One electron on the bare nuclei of C₄H₄O (SMILES CC#CC=O)

The 9 nuclei of C₄H₄O are fixed by this idealized Z-matrix, in bohr and degrees:
C1
C2 C1 2.75
C3 C2 2.25 C1 180
C4 C3 2.7 C2 180
O5 C4 2.3 C3 121
H6 C1 2.05 C2 111 O5 135
H7 C1 2.05 C2 111 H6 120
H8 C1 2.05 C2 111 H6 −120
H9 C4 2.1 C3 116 O5 180
One nonrelativistic electron in ℝ³ has H = −½Δ − Σ Zᵢ/rᵢ in atomic units. We enclose the deepest levels of this ion, C₄H₄O³⁵⁺.

Bounds are rounded outwards (lower ones down, upper ones up). Percentages come from the printed numbers.

Near a nucleus Z, the other 8 attract by Φ + U₁ + U₂ + …, where the multipole Uₗ has the angular mean square (Mₗrˡ)²/(2l+1), so M₁ is the field. Its 1s level should be near e = −Z²/2 − Φ. Distances are shown rounded, but all sums use them unrounded.
C1: Φ = 6/2.75 + 6/5 + 6/7.7 + 8/9.10 + 3×1/2.05 + 1/8.82 ≈ 6.617, so e ≈ −24.617. The fields, 0.79 from C2, 0.24 from C3, 0.24 from H6, 0.24 from H7 and 4 more, combine to M₁ = 0.986; M₂ = 0.254 and M₃ = 0.218.
C2: Φ = 6/2.75 + 6/2.25 + 6/4.95 + 8/6.44 + 3×1/3.98 + 1/6.17 ≈ 8.219, so e ≈ −26.219. The fields, 1.2 from C3, 0.79 from C1, 0.24 from C4, 0.19 from O5 and 4 more, combine to M₁ = 0.681; M₂ = 0.925 and M₃ = 0.139.
C3: Φ = 6/5 + 6/2.25 + 6/2.7 + 8/4.36 + 3×1/6.05 + 1/4.08 ≈ 8.666, so e ≈ −26.666. The fields, 1.2 from C2, 0.82 from C4, 0.42 from O5, 0.24 from C1 and 4 more, combine to M₁ = 0.299; M₂ = 0.970 and M₃ = 0.123.
C4: Φ = 6/7.7 + 6/4.95 + 6/2.7 + 8/2.3 + 3×1/8.65 + 1/2.1 ≈ 8.515, so e ≈ −26.515. The fields, 1.5 from O5, 0.82 from C3, 0.24 from C2, 0.23 from H9 and 4 more, combine to M₁ = 1.14; M₂ = 0.712 and M₃ = 0.386.
O5: Φ = 6/9.10 + 6/6.44 + 6/4.36 + 6/2.3 + 1/10.3 + 1/10.1 + 1/9.63 + 1/3.87 ≈ 6.135, so e ≈ −38.135. The fields, 1.1 from C4, 0.32 from C3, 0.14 from C2, 0.072 from C1 and 4 more, combine to M₁ = 1.67; M₂ = 0.563 and M₃ = 0.221.

Cutting space into disjoint balls and their exterior, with Neumann conditions, lowers every level. For a nucleus alone in a ball of radius d, the slopes of hydrogen's regular s and p solutions at Zd give floors, in units of Z²: O (d = 1.1) has its first two levels above −0.501×64 and −0.151×64; C (d = 0.9) has its first two levels above −0.504×36 and −0.183×36; H (d = 0.6) has no level under −2.557. In C4's ball the others attract by at most Σ Z/(distance − 0.9) ≈ 6/6.8 + 6/4.05 + 6/1.8 + 8/1.4 + 3×1/7.75 + 1/1.2, which rounds up to 12.7. The exterior's potential is harmonic, so it is lowest on some ball's surface. For each ball, here are that attraction, the floors under its first two levels, and the floor under the potential on its surface.
ball | others | first | second | surface
C1 | 9.3 | −27.5 | −15.9 | −16.0
C2 | 11.8 | −30.0 | −18.4 | −18.5
C3 | 12.5 | −30.7 | −19.1 | −19.2
C4 | 12.7 | −30.9 | −19.3 | −19.4
O5 | 9.5 | −41.6 | −19.2 | −16.8
H9 (the worst H) | 10.4 | −13.0 | – | −12.1
So at most 5 levels lie under ρ = −19.4, set by C4's surface, and the ground energy is at least −41.6, against −648 for the united atom.

With that count, Temple's lower bound lies about σ²/(−19.4 − e) under the energy of a trial function with variance σ². A plain 1s has σ² ≈ M₁²/Z² + 9M₂²/2Z⁴ + 45M₃²/Z⁶. The factor 1 + Σ Uₗ(1/(lZ²) + r/((l+1)Z)), over l ≤ L, cancels those multipoles and gains about 9M₁²/4Z⁴ + 15M₂²/2Z⁶ + 525M₃²/8Z⁸.
C1: σ² ≈ 0.986²/36 + 0.254²/288 + 0.218²/1037 ≈ 0.027, and with every remainder bounded it is at most 0.028, costing 0.028/5.22 = 0.0054. Polarizing gains 0.0017 + 1.0×10⁻⁵ + 1.9×10⁻⁶, and leaves σ² ≤ 0.00044, 0.00011, 4.2×10⁻⁵ for L = 1, 2, 3.
C2: σ² ≈ 0.681²/36 + 0.925²/288 + 0.139²/1037 ≈ 0.016, and with every remainder bounded it is at most 0.017, costing 0.017/6.82 = 0.0025. Polarizing gains 0.00081 + 0.00014 + 7.5×10⁻⁷, and leaves σ² ≤ 0.0033, 9.0×10⁻⁵, 5.1×10⁻⁵ for L = 1, 2, 3.
C3: σ² ≈ 0.299²/36 + 0.970²/288 + 0.123²/1037 ≈ 0.0058, and with every remainder bounded it is at most 0.0060, costing 0.0060/7.27 = 0.00083. Polarizing gains 0.00016 + 0.00015 + 5.9×10⁻⁷, and leaves σ² ≤ 0.0035, 5.8×10⁻⁵, 3.4×10⁻⁵ for L = 1, 2, 3.
C4: σ² ≈ 1.14²/36 + 0.712²/288 + 0.386²/1037 ≈ 0.038, and with every remainder bounded it is at most 0.039, costing 0.039/7.12 = 0.0055. Polarizing gains 0.0023 + 8.1×10⁻⁵ + 5.8×10⁻⁶, and leaves σ² ≤ 0.0022, 0.00030, 9.0×10⁻⁵ for L = 1, 2, 3.
O5: σ² ≈ 1.67²/64 + 0.563²/910 + 0.221²/5825 ≈ 0.044, and with every remainder bounded it is at most 0.044, costing 0.044/18.7 = 0.0024. Polarizing gains 0.0015 + 9.1×10⁻⁶ + 1.9×10⁻⁷, and leaves σ² ≤ 0.00048, 3.2×10⁻⁵, 2.0×10⁻⁵ for L = 1, 2, 3.

Lehmann's method treats the 5 functions together: if (H−λ)(H−ρ) is negative on the span of m of them, m levels lie between λ and ρ. Terms between sites are bounded by Cauchy–Schwarz. This and Ritz's upper bounds take 0.5 s of interval arithmetic. The table has each level's enclosure without polarization, its widths before rounding as L grows, and the best enclosure.
level | near | L=0 | widths at L=1, 2, 3 | best | width/Φ
1 | O5 | [−38.1376, −38.1352] | 3×10⁻⁵, 2×10⁻⁶, 9×10⁻⁷ | [−38.1367663, −38.1367653] | 2×10⁻⁵%
2 | C3 | [−26.66733, −26.66648] | 0.0005, 3×10⁻⁵, 2×10⁻⁵ | [−26.66682, −26.66679] | 0.0003%
3 | C4 | [−26.5204, −26.5148] | 0.0003, 5×10⁻⁵, 2×10⁻⁵ | [−26.51725, −26.51722] | 0.0004%
4 | C2 | [−26.2213, −26.2188] | 0.0005, 3×10⁻⁵, 2×10⁻⁵ | [−26.21988, −26.21985] | 0.0004%
5 | C1 | [−24.6222, −24.6168] | 8×10⁻⁵, 2×10⁻⁵, 8×10⁻⁶ | [−24.618540, −24.618531] | 0.0001%

The C levels spread over at least 2.04, from C3 up to C1. To more digits C4's e is in [−26.5148743, −26.5148742], so level 3 lies between 0.00234 and 0.00238 below it. The balls' −41.6 was 9.1% too low.